Choosing moments to bound the energy of a C₁₂H₁₂ non-Kekulé diradical with one pentagon in the Hubbard model

The molecule is C₁₂H₁₂, with the SMILES [CH2]C(=C)C=CC([CH2])=C1C=CC=C1. Its 12 carbons, numbered in that order, have one π orbital each, and the 12 bonds are 1–2–3, 4–5–6–7, 8–9–10–11–12, 2–4, 6–8 and 8–12. The Hamiltonian is H = −t Σ hᵢⱼ + U Σ nᵢ↑nᵢ↓, where hᵢⱼ = Σσ (c†ᵢσ cⱼσ + h.c.) hops along a bond. Here t = 1 and U = 3, so energies are in units of t.

E₀ is the lowest energy of this finite lattice model with 12 π electrons. Which of nine families of constraints raise a lower bound on it most?

Bounds are rounded outwards (lower ones down, upper ones up). Unless stated otherwise, gaps and percentages come from the printed numbers.

The Hückel levels are −2.245, −1.883, −1.483, −0.696, −0.618, −0.374, 0, 0.523, 1.210, 1.618, 1.805 and 2.143, so 12 free electrons close a shell below a gap of 0.374, at a total of −14.60. With the interaction, the best determinant found, which breaks spin symmetry with |n↑ − n↓| up to 0.82, gives E₀ ≤ −6.624, and a Lanczos vector of spin 0 over 853,776 determinants gives E₀ ≤ −7.742. Their difference, 1.118, serves as the correlation energy.

A ground state makes the matrix ⟨A†B⟩ positive semidefinite for A, B in any list of operators, and has ⟨A†(Σnᵢ − 12)⟩ = 0, so the least ⟨H⟩ under these conditions is a lower bound. The first list has 1, cᵢσ, nᵢ, nᵢ↑nᵢ↓, cᵢ↑cᵢ↓, the spins Sᵢ and their adjoints. Averaging over spin rotations and the four permutations of the atoms that preserve H leaves 295 unknown moments, and the bound is −14.074. No state has the optimal moments found. They make atom 2 empty, single and double with probabilities p₀ = 0.000, p₁ = 1.000 and p₂ = 0.000, for which Cauchy–Schwarz limits √(⟨h₁₂⟩² + ⟨h₂₃⟩² + ⟨h₂₄⟩²) to √(8p₁)(√p₀ + √p₂) = 0.00, yet they have √(1.291² + 1.291² + 0.808²) = 2.00.

At atom 2 the equations of motion are
  [c₂↑, H] = −c₁↑ − c₃↑ − c₄↑ + 3n₂↓c₂↑,
  [n₂↓c₂↑, H] = 3n₂↓c₂↑ − (n₂↓c₁↑ − S⁻₂c₁↓ + c†₁↓c₂↑c₂↓) − (n₂↓c₃↑ − S⁻₂c₃↓ + c†₃↓c₂↑c₂↓) − (n₂↓c₄↑ − S⁻₂c₄↓ + c†₄↓c₂↑c₂↓).
They suggest some of these nine candidates, each taken together with adjoints, spin-rotated images and i ↔ j:
- Hubbard operators: nᵢ↓cᵢ↑ on the 12 atoms
- bond hops: c†ᵢσ cⱼσ′ on the 12 bonds
- spin-dressed electrons: Sᶻᵢcⱼ↑ + S⁻ᵢcⱼ↓ on the 12 bonds
- pair-dressed holes: c†ⱼ↓cᵢ↑cᵢ↓ on the 12 bonds
- electron triples: cᵢ↑cᵢ↓cⱼ↑ on the 12 bonds
- spin-dressed Hubbard operators: Sᶻᵢ(nⱼ↓ − ½)cⱼ↑ + S⁻ᵢ(nⱼ↑ − ½)cⱼ↓ on the 12 bonds
- distant spin dressings: Sᶻᵢcₖ↑ + S⁻ᵢcₖ↓ on the 15 pairs i, k two bonds apart
- distant pair dressings: c†ₖ↓cᵢ↑cᵢ↓ on the 15 pairs i, k two bonds apart
- two-site density matrices: ρ ⪰ 0 on the 12 bonds

Each round tries every candidate left. The table gives the share of the remaining gap that it closes, and the best is kept. A row ends when its family is kept, and too large means over 3500 moments. We stop after six rounds. Figures for sets whose bounds aren't printed use unrounded values.

candidate | round 1 | round 2 | round 3 | round 4 | round 5 | round 6
Hubbard operators | 81%
bond hops | 76% | 5% | 10% | 1% | 1% | 1%
spin-dressed electrons | 0% | 55%
pair-dressed holes | 47% | 7% | 3% | 3% | 2% | 4%
electron triples | 0% | 0% | 0% | 0% | 0% | 0%
spin-dressed Hubbard operators | 0% | 19% | 12% | 16%
distant spin dressings | 0% | 36% | 50%
distant pair dressings | 0.4% | 3% | 2% | 2% | too large | too large
two-site density matrices | 35% | 0% | 0.3% | 0.4% | 4%

round | added | moments | largest block | seconds for the kept set | E₀ ≥ | gap/correlation energy
1 | Hubbard operators | 412 | 18 | 0.3 | −8.954 | 108%
2 | spin-dressed electrons | 810 | 35 | 1.0 | −8.287 | 49%
3 | distant spin dressings | 1578 | 55 | 4.1 | −8.012 | 24%
4 | spin-dressed Hubbard operators | 2427 | 72 | 15 | −7.968 | 20%
5 | two-site density matrices | 2427 | 72 | 16 | −7.958 | 19%
6 | pair-dressed holes | 3485 | 89 | 29 | −7.949 | 19%

The spin-dressed electrons work together with the Hubbard operators: they raise the bound by under 0.001 in round 1, but by 0.667 in round 2. Once the Hubbard operators are in, the gain from bond hops falls from 4.797 to 0.059. Leaving one family out of the final set multiplies its gap by 7.4 (Hubbard operators), 2.1 (spin-dressed electrons), 1.96 (distant spin dressings), 1.25 (spin-dressed Hubbard operators), 1.07 (two-site density matrices) and 1.04 (pair-dressed holes).

Here are some uncertified moments of the optima found, beside the symmetry-averaged trial state's. Spin correlations are left out where the energy needn't fix them yet.

moment | round 1 | round 2 | round 6 | trial state
⟨n₁⟩ | 1.000 | 0.990 | 0.998 | 0.999
⟨n₂⟩ | 1.000 | 0.984 | 0.998 | 0.998
⟨n₄⟩ | 0.999 | 0.991 | 0.995 | 0.992
⟨n₅⟩ | 0.998 | 0.990 | 0.996 | 0.995
⟨n₆⟩ | 0.991 | 0.987 | 0.985 | 0.972
⟨n₇⟩ | 0.998 | 0.990 | 0.990 | 0.981
⟨n₈⟩ | 1.009 | 1.014 | 1.002 | 0.972
⟨n₁↑n₁↓⟩ | 0.056 | 0.064 | 0.074 | 0.076
⟨n₂↑n₂↓⟩ | 0.145 | 0.137 | 0.150 | 0.151
⟨n₄↑n₄↓⟩ | 0.103 | 0.114 | 0.125 | 0.125
⟨n₅↑n₅↓⟩ | 0.108 | 0.116 | 0.128 | 0.128
⟨n₆↑n₆↓⟩ | 0.132 | 0.138 | 0.146 | 0.143
⟨n₇↑n₇↓⟩ | 0.065 | 0.074 | 0.081 | 0.077
⟨n₈↑n₈↓⟩ | 0.126 | 0.141 | 0.143 | 0.127
⟨h₁₂⟩ | 1.117 | 1.080 | 1.076 | 1.088
⟨h₂₄⟩ | 0.863 | 0.829 | 0.795 | 0.752
⟨h₄₅⟩ | 1.254 | 1.312 | 1.355 | 1.375
⟨h₅₆⟩ | 0.912 | 0.850 | 0.826 | 0.777
⟨h₆₇⟩ | 1.215 | 1.199 | 1.197 | 1.159
⟨h₆₈⟩ | 0.828 | 0.860 | 0.876 | 0.945
⟨h₈₉⟩ | 0.983 | 0.922 | 0.904 | 0.769
⟨S₁·S₂⟩ | – | −0.331 | −0.296 | −0.302
⟨S₂·S₄⟩ | – | −0.219 | −0.149 | −0.129
⟨S₄·S₅⟩ | – | −0.433 | −0.423 | −0.425
⟨S₅·S₆⟩ | – | −0.217 | −0.155 | −0.133
⟨S₆·S₇⟩ | – | −0.377 | −0.348 | −0.325
⟨S₆·S₈⟩ | – | −0.220 | −0.165 | −0.195

With the multipliers checked in interval arithmetic, the families kept give −7.949 ≤ E₀ ≤ −7.742. For other values of U, here is the bracket with the first list and Hubbard operators, and the share of it that one more family closes.

U | 1 | 2 | 4 | 8 | 16
E₀ ≤ | −11.651 | −9.429 | −6.455 | −3.692 | −1.923
E₀ ≥ | −12.064 | −10.312 | −7.857 | −5.092 | −2.854
bond hops | 4% | 3% | 5% | 4% | 3%
spin-dressed electrons | 60% | 56% | 55% | 57% | 61%
pair-dressed holes | 7% | 6% | 6% | 5% | 2%
electron triples | 0% | 0% | 0% | 0% | 0%
spin-dressed Hubbard operators | 7% | 12% | 24% | 48% | 61%
distant spin dressings | 54% | 42% | 31% | 20% | 10%
distant pair dressings | 14% | 5% | 2% | 1% | 0.1%
two-site density matrices | 1% | 0% | 0% | 0% | 0%